Comparing two shapes by bounds, starting from one N=N bond and one lone pair of the singlet [N]NO

The singlet H₂N₂O (SMILES [N]NO, with its heavy atoms numbered from the left). It lies in the xy plane. Bond lengths in Å: N1–N2 1.14. We keep 6 electrons in 5 localized RHF/cc-pVDZ orbitals, and freeze the other 18. Filled in the mean field: 1 = σ(N1–N2), 2 = p(N1), 3 = πz(N1–N2). Empty: 4 = πz*(N1–N2), 5 = σ*(N1–N2).
H = Σ h_pq E_pq + ½ Σ (pq|rs) (E_pq E_rs − δ_qr E_ps), where E_pq = a†_p↑ a_q↑ + a†_p↓ a_q↓. It is defined by these rounded integrals, in millihartree, with h_pq = h_qp and (pq|rs) = (qp|rs) = (rs|pq). Any others are small, and are set to zero.
h11 = −4601, h22 = −3128, h33 = −3310, h44 = −2961, h55 = −2777, h12 = 5, h15 = −47, h25 = 7, h34 = −70
(11|11) = 924, (11|22) = 602, (11|33) = 643, (11|44) = 612, (11|55) = 815, (22|22) = 605, (22|33) = 469, (22|44) = 542, (22|55) = 600, (33|33) = 585, (33|44) = 542, (33|55) = 606, (44|44) = 612, (44|55) = 626, (55|55) = 793
(12|12) = 65, (13|13) = 84, (14|14) = 28, (15|15) = 174, (23|23) = 15, (24|24) = 21, (25|25) = 36, (34|34) = 151, (35|35) = 35, (45|45) = 46
(11|12) = −3, (11|15) = −16, (11|25) = −3, (11|34) = −12, (22|12) = −3, (22|15) = 86, (22|25) = −6, (22|34) = 84, (33|15) = −48, (33|34) = −60, (44|15) = 44, (44|25) = −3, (44|34) = 51, (55|12) = −4, (55|15) = 15, (55|25) = −3, (55|34) = 9
(12|15) = −3, (12|25) = 28, (13|23) = 3, (13|24) = −3, (13|35) = −16, (13|45) = 54, (14|35) = 29, (14|45) = 11, (15|25) = −4, (15|34) = 123, (23|24) = 12, (25|34) = −5

H′ is for the same electrons at another shape. The singlet H₂N₂O (SMILES [N]NO, with its heavy atoms numbered from the left), with its N1–N2 bond stretched from 1.14 to 2.40 Å. It lies in the xy plane. We keep 6 electrons in 5 atom-centred combinations of RHF/cc-pVDZ orbitals, and freeze the other 18. They are 1 = p(N1→N2), 2 = sp(N2→N1), 3 = p(N1), 4 = pz(N2), 5 = pz(N1).
H′ has the same form, plus the constant −3662 for the change in the energy of the nuclei and frozen electrons:
h11 = −2467, h22 = −2970, h33 = −2352, h44 = −2434, h55 = −2349, h12 = −100, h13 = −1, h45 = 13
(11|11) = 627, (11|22) = 303, (11|33) = 599, (11|44) = 262, (11|55) = 594, (22|22) = 781, (22|33) = 252, (22|44) = 634, (22|55) = 254, (33|33) = 717, (33|44) = 211, (33|55) = 637, (44|44) = 665, (44|55) = 215, (55|55) = 701
(12|12) = 5, (13|13) = 33, (14|14) = 5, (15|15) = 33, (24|24) = 103, (35|35) = 36
(11|12) = −18, (11|45) = −10, (22|12) = −15, (22|45) = −7, (33|12) = −19, (33|45) = −11, (44|45) = −8, (55|12) = −18, (55|45) = −13
(14|24) = 11, (15|24) = 3

What does the change of shape cost in the lowest singlet level? Bound it from both sides. The answer is for these Hamiltonians, not the real molecule. The exact low levels and their states were computed first, by diagonalization. No proof relies on them, but they were used to pose the problem, and help to choose where to start, which bounds to try or keep and when to stop. A ket such as |2u2d0⟩ is the normalized, spin-adapted configuration with those occupations n1, n2, …, where u and d are single electrons that raise and lower the running spin by ½ (Condon–Shortley phases, creators in orbital order). Numbers are shown rounded, so 0.00 need not be exactly zero, and bounds are rounded outwards. Any number whose inputs aren't all shown comes from unrounded values, and a list of the lowest or largest may stop within a tie.

Setting up
E₁ ≤ E₂ ≤ … are the levels of H on the 50 singlet configurations of 6 electrons.
Measure energies from ⟨22200|H|22200⟩ = 2h11 + 2h22 + 2h33 + (11|11) + (22|22) + (33|33) + 4(11|22) + 4(11|33) + 4(22|33) − 2(12|12) − 2(13|13) − 2(23|23) = −2·4601 − 2·3128 − 2·3310 + 924 + 605 + 585 + 4·602 + 4·643 + 4·469 − 2·65 − 2·84 − 2·15 = −13436. The mean field of |22200⟩, F_pq = h_pq + Σ_r n_r [(pq|rr) − ½(pr|rq)], has F11 = −1336, F22 = −461, F33 = −600, F44 = 231 and F55 = 1020, with the rest at most 4 in size.
The lowest diagonal energies:
  |22200⟩ at 0
  ⟨2u2d0|H|2u2d0⟩ = F44 − F22 − (22|44) + 2(24|24) = 231 + 461 − 542 + 2·21 = 192 (p(N1) → πz*)
  ⟨20220|H|20220⟩ = 2F44 − 2F22 + (22|22) + (44|44) − 4(22|44) + 2(24|24) = 2·231 + 2·461 + 605 + 612 − 4·542 + 2·21 = 475 (p(N1)² → πz*²)
  |22ud0⟩ at 591
E′₁ ≤ E′₂ ≤ … are the levels of H′ on the 50 singlet configurations of 6 electrons. In the working for a level of H′, every H and integral refers to H′. The mean field of |u2dud⟩ in H′ has F11 = −133, F22 = −800, F33 = −77, F44 = −251, F55 = −79, F12 = −166.5 and F45 = −32.5, with the rest at most 1 in size.
The lowest diagonal energies:
  ⟨22ud0|H′|22ud0⟩ = 305 + F11 − F55 + ½(11|11) + ½(55|55) − (11|55) − 1.5(13|13) + ½(15|15) = 305 − 133 + 79 + ½·627 + ½·701 − 594 − 1.5·33 + ½·33 = 288 (pz(N1) → p(N1→N2))
  ⟨220ud|H′|220ud⟩ = 305 + F11 − F33 + ½(11|11) + ½(33|33) − (11|33) − (13|13) = 305 − 133 + 77 + ½·627 + ½·717 − 599 − 33 = 289 (p(N1) → p(N1→N2))
  |u2dud⟩ at 305

Second-order estimates
A configuration with coupling r that lies Δ higher should lower a state by the gain √(Δ²/4 + r²) − Δ/2 ≈ r²/Δ. Summed gains give estimates but prove nothing:
  E₁ from |22200⟩: 0 − 22.5 for |22020⟩ (r = 151, Δ = 993) − 11 for |u2udd⟩ (r = 163, Δ = 2333) − 10.4 for |u2dud⟩ (r = −152, Δ = 2205) − 11 for the rest = −55
  E′₁ from |u2dud⟩: 305 − 46 for |2udud⟩ (r = 175.5, Δ = 630.5) − 16 for |220ud⟩ (r = −1.4, Δ = −16) − 6.0 for |u2d20⟩ (r = −42.4, Δ = 296) − 8.0 for the rest = 229

A trial state for E′₁
Let ψ be the normalized lowest state in a trial space of selected configurations, with the mean μ (an upper bound), the residual r = (H − μ)ψ and the variance σ² = |r|². Select |u2dud⟩. Then μ = 305.0 and σ² = 35200. Each addition cancels its share of σ², but brings new residuals.
Candidates to add:
  |220ud⟩: r = −1.4, Δ = −16, gain 16, share 0.006%
  |2udud⟩ (sp(N2→N1) → p(N1→N2)): r = 175.5, Δ = 630.5, gain 46, share 87.5%
  |u2d20⟩: r = −42.4, Δ = 296, gain 6.0, share 5%
  |u2udd⟩: r = 6.9, Δ = 8, gain 4, share 0.1%
  |u2d02⟩: r = −49.5, Δ = 640, gain 3.8, share 7%
Add |2udud⟩ and |u2d20⟩, the best two of these for μ. Then μ = 254.6 and σ² = 4020. Choosing by gain gives μ = 259.4, σ² = 4870. Choosing by share gives μ = 256.0, σ² = 3070.

Looking for a gap above E′₁
The exact E′₂ is within 20 of E′₁, too close for a useful gap. The bootstrap with a penalty was tried, for E′₂, E′₃, E′₄ or E′₅, but gave no useful gap above the exact levels. So give up on Temple's bound for E′₁.

A lower bound on E′₁
The bootstrap bounds an operator from below by writing it, at fixed electron number and spin, as a constant plus spin-summed squares |O|² = O†O of combinations of aa, a†a† or a†a (the P, Q and G conditions). Its certificates are checked exactly but not printed. The bootstrap of H′ itself, which was solved earlier, gives E′₁ ≥ 239.5. Below, T†_pq creates a normalized triplet pair, with three components. In |u2dud⟩ the squares add up to 65.5, with 18 from densities, 6 from spin densities, 39 from hole pairs and the rest from electron pairs. That includes 24 from 276|T†_24 + 0.3T†_14 + …|² and 15 from 88|(n4 − 1) − 0.8E_21 − 0.8(n3 − 1) − 0.7(n5 − 1) + 0.2E_12 + 0.2 + …|².

Improving the trial state for E′₁
Candidates to add:
  |2ud20⟩ (sp(N2→N1) pz(N1) → p(N1→N2) pz(N2)): r = 0.118·163 + 0.248·46.7 + 0.962·2.1 = 32.8, Δ = 330, gain 3.2, share 27%
  |2uudd⟩: r = −0.248·120.4 + 0.962·9.5 = −20.7, Δ = 820, gain 0.52, share 11%
  |u2udd⟩: r = 0.962·6.9 − 0.25·9.5 = 4.3, Δ = 58.4, gain 0.315, share 0.5%
  |u2d02⟩ (pz(N2) → pz(N1)): r = −0.962·49.5 − 0.25·2.1 = −48.1, Δ = 690, gain 3.3, share 58%
Add |2ud20⟩ and |u2d02⟩, the best two of these for μ. Then μ = 247.23 and σ² = 1190.

A lower bound on E₁
The bootstrap of H itself gives E₁ ≥ −50.6. Below, S_pq = ½ a†_p σ a_q is a spin density. In |22200⟩ the squares add up to 50.6, with 35 from densities, 8 from spin densities, 5 from hole pairs and the rest from electron pairs. That includes 34 from 535|E_15 + 0.6E_34 + 0.2E_43 + …|² and 7.8 from 295|S_15 + 0.7S_34 − 0.3S_22 + 0.2S_33 − 0.12S_43 + …|².

A trial state for E₁
Select |22200⟩. Then μ = 0.0 and σ² = 107000.
Candidates to add:
  |22020⟩ (πz² → πz*²): r = 151, Δ = 993, gain 22, share 21%
  |20202⟩: r = 36, Δ = 2032, gain 0.64, share 1%
  |u2udd⟩ (σ πz → πz* σ*): r = 163, Δ = 2333, gain 11, share 25%
  |u2dud⟩: r = −152, Δ = 2205, gain 10, share 22%
  |02202⟩ (σ² → σ*²): r = 174, Δ = 3517, gain 8.6, share 28%
Add all but |20202⟩, the best four of these for μ. Then μ = −45.28 and σ² = 7990.
Candidates to add:
  |22ud0⟩ (πz → πz*): r = −0.133·160 − 0.061·85 − 0.046·81 + 0.987·2.8 = −27.4, Δ = 636, gain 1.2, share 9%
  |22002⟩ (πz² → σ*²): r = 0.987·35 − 0.13·46 + 0.061·79 − 0.045·84 + … = 32, Δ = 2309, gain 0.44, share 13%
  |20220⟩: r = 0.987·21 − 0.133·15 = 18.7, Δ = 520, gain 0.67, share 4%
  |20202⟩ (p(N1)² → σ*²): r = 0.987·36 − 0.045·65 = 32.6, Δ = 2077, gain 0.51, share 13%
  |u202d⟩ (σ πz² → πz*² σ*): r = −0.1333·223 − 0.046·164 − 0.061·95 = −43.1, Δ = 2962, gain 0.63, share 23%
  |02220⟩: r = 0.987·28 − 0.13·84 + 0.061·79 + 0.046·50 + … = 21.5, Δ = 2323, gain 0.20, share 6%
  |02022⟩ (σ² πz² → πz*² σ*²): r = −0.133·174 − 0.061·152 − 0.046·163 − 0.045·151 = −46.7, Δ = 4625, gain 0.47, share 27%
Add all but |u202d⟩ and |02220⟩, the best five of these for μ. Then μ = −48.5 and σ² = 1770. Choosing by gain gives μ = −48.5, σ² = 1700. Choosing by share gives μ = −48.3, σ² = 1020.
The largest |r| are 32 on |u202d⟩, 19 on |02220⟩ and 8.0 on |20022⟩. Totals above each cut:
  above 30: one configuration, gain 0.35, share 59%
  above 10: two configurations, gain 0.51, share 80%
  above 5: eight configurations, gain 0.63, share 96%
  above 3: 12 configurations, gain 0.67, share 99.7%
Add all above 5, which takes the trial space from 10 to 18 configurations. Then μ = −49.17 and σ² = 63.5.

Result
E′₁ lies in [239.5, 247.3] and E₁ lies in [−50.6, −49.1]. So the difference, E′₁ − E₁, is between 239.5 + 49.1 = 288.6 and 247.3 + 50.6 = 297.9, or in [7.85, 8.11] eV. Diagonalization gives E′₁ − E₁ = 292.3 (computed).